Heat-bath dynamics of a binary source with two bits of memory

A doubly infinite stationary sequence of bits continues with a 1 after 00, 01, 10 and 11 with probabilities 2/3, 1/4, 1/4 and 2/3. At rate 1 each site is redrawn given all the others. Bound the generator's gap Δ in equilibrium.

All bounds are rounded outwards (lower ones down, upper ones up), and net rates are rounded down. The percentage width comes from the printed bounds.

Minus the generator is H = Σhᵢ, with projectors hᵢ = 1 − (conditional average over site i). In each context, with a dot for that site, the odds of 0:1 are
8:81 in 00·00
16:27 in 00·01 10·00
3:1 in 00·10 01·00 10·11 11·01
1:2 in 00·11 11·00
18:1 in 01·01 10·10
81:32 in 01·10
27:64 in 01·11 11·10
32:9 in 10·01
9:128 in 11·11

Path coupling gives Δ ≥ κ if a one-site difference between two copies always heals faster, by κ, than it spreads. It spreads to a neighbour at the difference of that neighbour's two flip rates. The worst contexts, one for each net rate:
context | healing rate | spreading rates at offsets −2,−1,1,2 | net
0001·0101 | 1 | 5/12, 235/356, 1125/1729, 720/1763 | −1.14
1000·0001 | 1 | 720/1763, 235/356, 235/356, 720/1763 | −1.14
0011·1110 | 1 | 5/12, 1125/1729, 375/548, 4320/10283 | −1.18
0001·0111 | 1 | 5/12, 235/356, 375/548, 5/12 | −1.18
0111·1110 | 1 | 4320/10283, 375/548, 375/548, 4320/10283 | −1.21
So it fails.

H² is H plus anticommutators, and only nearby ones can be negative. They obey {hᵢ,hⱼ} ≥ −c(hᵢ + hⱼ), with c the largest canonical correlation below 1 between the two sites, given the rest. The leading cases at each distance, one for each nonzero value:
context | joint weights | c²
00··00 | [[8,81], [81,27]] | 6345²/(89·108·89·108) = 55225/126736
00··01 | [[16,27], [162,9]] | 4230²/(43·171·178·36) = 55225/145426
00··11 | [[16,32], [27,64]] | 160²/(48·91·43·96) = 50/35217
01··10 | [[486,27], [27,64]] | 30375²/(513·91·513·91) = 1265625/2989441
01··11 | [[162,54], [9,128]] | 20250²/(216·137·171·182) = 421875/947492
10··01 | [[32,54], [54,3]] | 2820²/(86·57·86·57) = 220900/667489
11··11 | [[27,9], [9,128]] | 3375²/(36·137·36·137) = 140625/300304
00·0·01 | [[256,432], [2592,729]] | 933120²/(688·3321·2848·1161) = 0.1153
00·0·11 | [[8,16], [81,27]] | 1080²/(24·108·89·43) = 0.1176
00·1·00 | [[3,1], [1,2]] | 5²/(4·3·4·3) = 25/144
00·1·10 | [[81,32], [27,64]] | 4320²/(113·91·108·96) = 0.1750
01·1·10 | [[2187,864], [864,2048]] | 3732480²/(3051·2912·3051·2912) = 0.1765
10·0·01 | [[512,864], [864,243]] | 622080²/(1376·1107·1376·1107) = 0.1668
10·0·11 | [[16,32], [27,9]] | 720²/(48·36·43·41) = 0.1702
So c ≤ 375/548 and 0.421 at distances 1 and 2: H² ≥ (1 − 2Σc)H has coefficient −1.21 and fails.

The transfer matrix on 00, 01, 10, 11 is [[4,8,0,0], [0,0,9,3], [9,3,0,0], [0,0,4,8]]/12. From (x − 1)(144x³ + 5x − 25) = 0 its top eigenvalue is 1, with left vector (9, 8, 8, 6) and right (1, 1, 1, 1). So P(000) = 3/31, P(001) = 6/31, P(010) = 6/31, P(011) = 2/31, P(100) = 6/31, P(101) = 2/31, P(110) = 2/31, P(111) = 4/31.

Upper bounds. A test function Σₓe^(ikx)uₓ gives Δ ≤ f/S, its Dirichlet form over its variance, per site. Below, [w] is 1 where the string w occurs and 0 elsewhere. For u = [00] at k = 2π/3, f sums probability × rate × |change|² over one direction of each move that contributes: 00(1→0)00 27/248 × 8/89 × 1; 00(1→0)01 9/248 × 16/43 × 1; 00(1→0)10 1/62 × 3/4 × 1; 00(1→0)11 1/31 × 1/3 × 1; 10(1→0)00 9/248 × 16/43 × 1; 10(1→0)01 3/248 × 32/41 × 1; 10(1→0)10 1/186 × 18/19 × 1; 10(1→0)11 1/93 × 3/4 × 1; 01(1→0)00 1/62 × 3/4 × 1; 01(1→0)01 1/186 × 18/19 × 1; 11(1→0)00 1/31 × 1/3 × 1; 11(1→0)01 1/93 × 3/4 × 1. S is the Fourier sum of the covariances at all distances, and both come from unrounded values. The best few distinct bounds from each length of string, with k the best multiple of π/2 or π/3 for each u:
u | mean | covariance at distance 0, 1, … | k | S | f | Δ ≤
[0] | 17/31 | 238/961, −10/961, −10/961 | 2π/3 | 0.379 | 0.149 | 0.394
[00] | 9/31 | 198/961, 12/961, −50/961 | 2π/3 | 0.338 | 0.118 | 0.350
[11] | 6/31 | 150/961, 88/961, 140/2883 | 0 | 0.544 | 0.196 | 0.361
[010] | 6/31 | 150/961, −36/961, −9/7688 | 2π/3 | 0.2901 | 0.1079 | 0.372
[111] | 4/31 | 108/961, 200/2883, 352/8649 | 0 | 0.424 | 0.150 | 0.354
[1111] | 8/93 | 680/8649, 48/961, 800/25947, 0.0181 | 0 | 0.3169 | 0.1197 | 0.378
Optimizing u on 3, 4, 5, 7, 9 sites (4, 8, 16, 64, 256 parameters, 0.5 s) gives Δ ≤ 0.277, 0.268, 0.266, 0.265, 0.264 at k = 2π/3.

Lower bounds. Let εₘ be the least nonzero level of m consecutive terms with the worst fixed boundary. Terms more than 2 apart commute, so their products are ≥ 0, and ‖h‖ ≤ 1. Squaring the block and adding its translates, as Knabe did, then gives Δ ≥ (mεₘ − 2²)/(m − 2), which no length below makes positive. A semidefinite program also finds a γ for which H² − γH splits into positive m-term pieces and positive distant products, so Δ ≥ γ.
m | largest matrix | εₘ ≥ | that boundary | unknowns in the program | γ | seconds
3 | 8 | 0.2864 | 11…11 | 96 | 0.176 | 0.06
4 | 16 | 0.2757 | 11…11 | 448 | 0.211 | 0.1
5 | 32 | 0.2530 | 11…11 | 1920 | 0.237 | 2
6 | 64 | 0.2522 | 11…11 | 7936 | 0.251 | 78
7 | 128 | 0.2553 | 11…11 | – | not run | 0.1
8 | 256 | 0.2538 | 11…11 | – | not run | 0.5

So 0.251 ≤ Δ ≤ 0.264, a width of 4.9% of the upper bound.